Exactly solvable pieces for the spin-2 Heisenberg model on the staggered dimer cubic lattice, J = (1, 3/4, −1)

Spins 2 sit on the infinite staggered dimer cubic lattice. Its 3D cell has two sites (A1, A2), and A2(−1,1,1) is A2 shifted by (−1,1,1) cells. Each cell's six bonds form three symmetry classes:
class 1, J₁ = 1: A1–A2 (making dimers)
class 2, J₂ = 3/4: A1–A2(−1,1,1) (making dimers)
class 3, J₃ = −1: A1–A2(−1,0,0), A1–A2(0,0,1), A1–A2(−1,1,0), A1–A2(0,1,1) (making sheets)
H = Σ J Sᵢ·Sⱼ counts each bond once, with ħ = 1. Bound the ground-state energy per site, e.

Decimal bounds are rounded outwards (lower ones down, upper ones up). Gaps and percentages come from the printed numbers.

Let cₖ be the mean of ⟨S·S⟩ over class k. The classes have 1/2, 1/2 and 2 bonds per site, so e = (1/2)c₁ + (3/8)c₂ − 2c₃. An operator inequality on a small piece, averaged over its symmetry copies, constrains c₁, c₂ and c₃ in any state. Minimizing e under such constraints gives a lower bound. A piece's sites are numbered as listed, and a sum of spins shares its letter with its quantum number.

Single bonds allow −6 ≤ c₁, c₂, c₃ ≤ 4, so e ≥ −53/4, with the optimum c = (−6, −6, 4).

Stars.
(a) On the two-arm star {A1, A2, A2(−1,1,1)}, K = S₂+S₃ and T = S₁+K give S₁·K = (1/2)T(T+1) − (1/2)K(K+1) − 3, with minimum −10 at (K, T) = (4, 2) (next −8 at (3, 1), then −7 at (4, 3)). Its bonds 1–2 (class 1) and 1–3 (class 2) give c₁ + c₂ ≥ −10, which the last optimum's −12 violates.
By c₁ ≥ −6, c₃ ≤ 4 and (a), e = (1/8)c₁ + 2(−c₃) + (3/8)(c₁ + c₂) ≥ −3/4 − 8 − 15/4 = −25/2, now at c = (−6, −4, 4).

Complete multipartite pieces gain nothing, as c = (−6, −4, 4) still satisfies both inequalities kept for these pieces: c₁ + c₂ + 2c₃ ≥ −20, from equal weights on the square {A1, A1(1,0,0), A2, A2(0,1,1)} (opposite corners first); and 4c₃ ≥ −20, from equal weights on the square {A1, A1(0,1,0), A2(−1,1,0), A2(0,1,1)} (opposite corners first).

Trial states give upper bounds.
Put A2 down and A1 up, reversing with each step along the first or third axis. Then 1 of 1, 1 of 1 and 0 of 4 bonds are antiparallel, so c = (−4, −4, 4) and e ≤ −23/2 = −11.5.
On each antiparallel bond, with i up and j down, now apply exp(−2iθ SˣᵢSʸⱼ), and write s = sin θ, u = cos θ. These gates commute, and a partner of spin S shortens a site's mean spin by u^(2S). Summing 2S over a site's partners gives m = 8. With g = uᵐ⁻¹, a gated bond's ⟨S·S⟩ is multiplied by gᵢgⱼ + s(gᵢ + gⱼ), and any other's by u^(2S) for each partner that its ends don't share:
  c₁ = −4u¹⁴ − 8su⁷
  c₂ = −4u¹⁴ − 8su⁷
  c₃ = 4u¹⁶
At s = 0.04, c ≈ (−4.273626, −4.273626, 3.949086) and e ≤ −11.6375.

Each row keeps the pieces above it, except in the last column. Gaps run from the exact fractions above to the −11.6375 of the gated state, relative to its magnitude.
pieces added | inequalities kept for these pieces (the strongest for each left side) | e ≥ | gap | e ≥ from these and single bonds
single bonds | 6 | −13.2500 | 14% | −13.2500
stars | 13 | −12.5000 | 7.4% | −12.5000
complete multipartite pieces | 2 | −12.5000 | 7.4% | −13.2500
Of the inequalities kept in all rows together, twelve aren't printed above, as no bound in the table needs them.

So −12.5000 ≤ e ≤ −11.6375. The gated state leaves slack 1.7264 in c₁ ≥ −6, 0.0509 in c₃ ≤ 4 and 1.4527 in (a). Multiplied by 1/8, 2 and 3/8, that is 25%, 12% and 63% of the gap of 0.8625. With e ≤ −11.6375, single bonds and the lettered inequalities force c₁ ≤ −2.775; c₂ ≤ −1.700; c₃ ≥ 3.568.

Varying J₂ alone needs no new inequality. The bound is then a broken line:
J₂ | optimal c | e ≥
0 to 1 | (−6, −4, 4) | −11 − 2J₂
1 to 2 | (−4, −6, 4) | −10 − 3J₂